45 electrons in a two-dimensional parabolic dot

N = 45 electrons have H = Σ½(pᵢ² + rᵢ²) + ΣV(rᵢⱼ) on ℝ², in oscillator units, with V = 0.5/r for each of 990 pair distances r. The ratio of the oscillator length to the effective Bohr radius is thus 0.5. E is the ground-state energy.

Bounds are rounded outwards (lower ones down, upper ones up), and the constants in the tangent and Onsager bounds in the safe direction. Gaps come from the printed numbers.

Filling shells gives 2 × 1 + 4 × 2 + 6 × 3 + 8 × 4 + 10 × 5 + 12 × 6 + 3 × 7 = 203 for V = 0, of which 202 is internal. Keeping fractions x of the internal kinetic energy and y of the trap leaves 202√(xy).

Tangent: convexity in r² gives 1/r ≥ 3/(2 × 3.6) − r²/(2 × 3.6³). Over 990 pairs that uses 45 × 0.5/3.6³ ≤ 0.48226 of the trap, so E ≥ 1 + 202√0.51774 + 742.5/3.6, at least 352.59.

Pairs: give them 0.05 of the kinetic energy and 0.5 of the trap, as 0.1p²/45 + 0.5r²/90 + 0.5/r each. Its levels are certified to be at least 0.2169 if even and 0.2171 if odd, and the Young diagram [2²²,1] allows the most even pairs, (990 − 462)/2 = 264. So E ≥ 1 + 202√(0.95 × 0.5) + 264 × 0.2169 + 726 × 0.2171 ≥ 355.09. Giving them everything, as Hall and Post do, yields 306.04.

Onsager: centre a countercharge 45 on the centre of mass, ρ = 0, with surface density ∝ √(4.55² − ρ²). In the plane its potential is at least 33.75π(1 − ρ²/41.405)/4.55, and its self-energy is 607.5π/4.55. Spreading each electron on a sphere of radius 4.55/√135 costs at most √135/4.55. As field energy is positive, ΣV + 0.56281 × ½Σρᵢ² ≥ 0.5 × (629.181 − 114.913) up to rounding, so E ≥ 1 + 202√0.43719 + 257.134, at least 391.69.

From above, average the C(14, 3) determinants of least quanta at internal frequency Ω. By relative quanta q, with 1/r in units of √(πΩ/2):
q | pairs | ⟨1/r⟩ | product
0 | 52.391 | 1 | 52.391
1 | 213.104 | 1/2 | 106.552
2 | 77.741 | 1/2 | 38.871
3 | 222.377 | 3/8 | 83.391
4 | 66.070 | 3/8 | 24.776
5 | 163.531 | 5/16 | 51.103
6 | 42.404 | 5/16 | 13.251
7 | 90.757 | 35/128 | 24.816
8 | 19.752 | 35/128 | 5.401
9 | 33.060 | 63/256 | 8.136
10 | 4.968 | 63/256 | 1.223
11 | 3.748 | 231/1024 | 0.845
12 | 0.097 | 231/1024 | 0.022
The sum is 410.778, so the energy is 1 + 101(Ω + 1/Ω) + 257.417√Ω, and Ω = 0.62 gives E ≤ 429.22.

Relative to the shift 429.22 − 203, the gaps are 34% for the tangent, 33% for pairs and 17% for Onsager, so 391.69 ≤ E ≤ 429.22.

For other N:
N | free | tangent point | tangent bound | radius | Onsager | Ω | upper
22 | 70 | 2.95 | 111.89 | 3.8 | 117.63 | 0.67 | 132.86
44 | 196 | 3.55 | 339.87 | 4.55 | 376.97 | 0.62 | 413.46
46 | 210 | 3.6 | 365.44 | 4.6 | 406.56 | 0.62 | 445.15
90 | 570 | 4.35 | 1074.61 | 5.5 | 1250.25 | 0.57 | 1338.41